Bounds on ground-state correlations in the Hubbard model on the Lieb ladder at n = 1

Spin-½ electrons move on an infinite one-dimensional lattice with sites A, B, C, D and E in each cell. Each cell's bonds, with the far end's cell offset in brackets, are of two types:
  α: A–C, B–D, C–A(1), D–B(1)
  β: A–E, B–E
Coordination numbers are 3 for A and B, and 2 for C, D and E.

  H = −Σ_bonds t T_ij + Σ_sites (U/2) q_i²,

with T_ij = Σ_σ (c†_iσ c_jσ + h.c.) and q_i = n_i − 1. Here t = 1 and U = 3. There is n = 1 electron per site, and e is the ground-state energy per site. What can be proved about ⟨q(A0)²⟩ and ⟨S(A0)·S(E0)⟩, with S_i the spin at i, and about other local means, in any ground state averaged over the translations and point symmetries of H? Sites are named by position, so B1 is site B of cell 1.

Bounds and proved ranges are rounded outwards (lower ends down, upper ends up). Percentages and ratios come from the printed numbers.

Averaging also over spin rotations and the particle–hole symmetry changes none of the means bounded here. The state's expectation values (moments) have the given density, and obey four more kinds of constraint. Minimizing and maximizing a mean over all symmetric moments that do so is a semidefinite program, whose dual certifies the range.

Positivity: ⟨O†O⟩ ≥ 0 for every O on one bond, and for all linear combinations of the following. Operators are taken from windows: those of radius 0 to 5, counted in bonds, around the site C0 hold 1, 3, 7, 11, 18 and 22 sites. The largest supplies c_i; b_i. That of radius 2 supplies S_i; {n_i, n_i²}; c_i c_i; c†_i c_j; c_i c_j; q_i c_j; S_i c_j; c†_i c_j c_j; S_i S_j; S_i c_l. Here a pair i, j is a bond; l is two bonds from i; b_iσ = (2n_i,−σ − 1)c_iσ. Adjoints and all spin components are included. Positivity is also imposed for all O on the sites A0 B0 E0, A0 C0 E0, A0 C0 A1 and C0 A1 C1. These involve 729 moments and give e ≥ −0.7882.

Energy: a ground state lies below every trial state. Uncorrelated sites, filled at random so as to minimize just the on-site terms, have energy 0. A Hartree–Fock state (local spins up to 0.34, a net spin of 0.10 per site) gives e ≤ −0.6781. Matrix-product states of bond dimension 16, 40 and 100 give e ≤ −0.7302, −0.7403 and −0.7446, the last with Sᶻ = 1/2 per cell. So the moments' energy is held below −0.7446.

Stationarity: ⟨[H, O]⟩ = 0 for every number-conserving O. A search among O of low degree gave 31 independent equations with no new moments, raising the bound to −0.7857. Of four simple examples, the three most violated without stationarity follow. We write P_ij = c†_i↑ c†_i↓ c_j↓ c_j↑ + h.c., X_ij = Σ_σ (c†_iσ c_jσ + h.c.)(n_i,−σ − ½), Y_ij = Σ_σ (c†_iσ c_jσ + h.c.)(n_i,−σ − n_j,−σ)², S_ij = ½ c†_i σ c_j + h.c. (σ being the Pauli matrices) and R_kij = c†_k↑ c†_k↓ (c_i↓ c_j↑ + c_j↓ c_i↑) + h.c.
O = Σ_σ (n_i,−σ − ½) c†_iσ c_jσ − h.c., with i = A1, j = C1, gives after merging equivalent terms
  −1 + 2⟨q(A1)²⟩ − ⟨q(A1) q(C1)⟩ + 4⟨S(A1)·S(C1)⟩ + 2⟨P(A1,C1)⟩ + 1.5⟨Y(A1,C1)⟩ + ⟨X(A1,A2)⟩ − 0.5⟨q(A1) T(C1,E1)⟩ + 2⟨S(A1)·S(C1,E1)⟩ + ⟨R(A1,C1,E1)⟩ − 0.5⟨q(A1) T(C0,C1)⟩ + 2⟨S(A1)·S(C0,C1)⟩ + ⟨R(A1,C0,C1)⟩ = 0.
From the best trial state's unrounded means these terms are about −1.00, 0.62, 0.09, −0.89, 0.18, 1.10, 0.03, 0.09, −0.34, 0.19, 0.10, −0.36 and 0.19, which cancel to two decimals. Without stationarity, the moments found at the lowest and highest ⟨q(A0)²⟩ make it −0.92 and 0.77.
O = Σ_σ (n_i,−σ − ½) c†_iσ c_jσ − h.c., with i = A0, j = E0, gives after merging equivalent terms
  −1 + 2⟨q(A0)²⟩ + ⟨X(A0,B0)⟩ − ⟨q(A0) q(E0)⟩ + 4⟨S(A0)·S(E0)⟩ + 2⟨P(A0,E0)⟩ + 1.5⟨Y(A0,E0)⟩ − ⟨q(A0) T(C0,E0)⟩ + 4⟨S(A0)·S(C0,E0)⟩ + 2⟨R(A0,C0,E0)⟩ = 0.
From the best trial state's unrounded means these terms are about −1.00, 0.62, 0.03, 0.09, −0.87, 0.17, 1.08, 0.19, −0.68 and 0.37, which cancel to two decimals. Without stationarity, the moments found at the lowest and highest ⟨q(A0)²⟩ make it −0.88 and 0.70.
O = Σ_σ (n_i,−σ − ½) c†_iσ c_jσ − h.c., with i = E0, j = A0, gives after merging equivalent terms
  −1 + 2⟨q(E0)²⟩ − ⟨q(A0) q(E0)⟩ + 4⟨S(A0)·S(E0)⟩ + 2⟨P(A0,E0)⟩ + 1.5⟨Y(A0,E0)⟩ + 2⟨X(E0,C0)⟩ − 0.5⟨q(E0) T(A0,B0)⟩ + 2⟨S(E0)·S(A0,B0)⟩ + ⟨R(E0,A0,B0)⟩ = 0.
From the best trial state's unrounded means these terms are about −1.00, 0.46, 0.09, −0.87, 0.17, 1.08, 0.14, 0.09, −0.35 and 0.19, which cancel to two decimals. Without stationarity, the moments found at the lowest and highest ⟨q(A0)²⟩ make it −0.72 and 0.20.

Stability: the state is a ground state of H − μN for some chemical potential μ, so ⟨O†[H − μN, O]⟩ ≥ 0. This is imposed for linear combinations of one-site operators from the window of radius 2. Particle–hole symmetry allows μ = 0, so they may add or remove particles. For Hermitian O it is the sum rule ⟨[O, [H, O]]⟩ ≥ 0:
  O = q(A0) gives 2⟨T(A0,C0)⟩ + ⟨T(A0,E0)⟩ ≥ 0.

The table has the proved ranges as constraints are added, and then as some are weakened again.
constraints | ⟨q(A0)²⟩ | ⟨S(A0)·S(E0)⟩ | seconds
single bonds and energy | 0.027 to 0.796 | −0.730 to 0.232 | <0.1
positivity and energy | 0.191 to 0.438 | −0.391 to −0.019 | 2
+ stationarity | 0.266 to 0.392 | −0.360 to −0.032 | 2
+ stability | 0.266 to 0.392 | −0.360 to −0.032 | 3
all four, with the mean-field ceiling −0.6781 | 0.231 to 0.433 | −0.382 to 0.071 | 3
no energy ceiling | 0.082 to 0.438 | −0.406 to 0.213 | 3
no energy ceiling and no stability | 0.000 to 1.000 | −0.411 to 0.250 | 2
For ⟨q(A0)²⟩, stationarity narrows the range by 49%. With no ceiling it is 2.8 times as wide, and there stability cuts 64% of the range. For ⟨S(A0)·S(E0)⟩, stationarity narrows the range by 12%. With no ceiling it is 1.9 times as wide, and there stability cuts 6.4% of the range.

With all constraints, the proved ranges are these, beside uncertified values.
mean | bonds apart | proved range | best trial state | mean field
⟨q(A0)²⟩ | 0 | 0.266 to 0.392 | 0.311 | 0.367
⟨q(C0)²⟩ | 0 | 0.183 to 0.329 | 0.241 | 0.273
⟨q(E0)²⟩ | 0 | 0.139 to 0.381 | 0.232 | 0.267
⟨T(A0,E0)⟩ | 1 | 0.658 to 1.172 | 0.940 | 0.944
⟨T(A0,C0)⟩ | 1 | 0.834 to 1.116 | 0.961 | 0.956
⟨S(A0)·S(E0)⟩ | 1 | −0.360 to −0.032 | −0.219 | −0.172
⟨S(A0)·S(C0)⟩ | 1 | −0.310 to −0.108 | −0.222 | −0.172
⟨S(C0)·S(E0)⟩ | 2 | −0.159 to 0.167 | 0.102 | 0.117
⟨S(C0)·S(C1)⟩ | 2 | −0.240 to 0.174 | 0.096 | 0.115
⟨q(A0) q(C0)⟩ | 1 | −0.144 to −0.047 | −0.089 | −0.114
⟨q(A0) q(E0)⟩ | 1 | −0.176 to −0.020 | −0.087 | −0.111
⟨q(C0) q(E0)⟩ | 2 | −0.107 to 0.091 | −0.010 | −0.008
⟨q(C0) q(C1)⟩ | 2 | −0.117 to 0.102 | −0.009 | −0.007
⟨q(A0) q(A1)⟩ | 2 | −0.124 to 0.098 | −0.007 | −0.004
⟨P(A0,E0)⟩ | 1 | 0.028 to 0.158 | 0.087 | 0.111
⟨P(A0,C0)⟩ | 1 | 0.052 to 0.133 | 0.089 | 0.114

The sign of the spin correlation is antiferromagnetic for ⟨S(A0)·S(E0)⟩ and ⟨S(A0)·S(C0)⟩, and left open for ⟨S(C0)·S(E0)⟩ and ⟨S(C0)·S(C1)⟩. The ranges exclude none of the mean-field values. The energy itself is known to 5.5% of the 0.7446 gained over the uncorrelated sites: −0.7857 ≤ e ≤ −0.7446.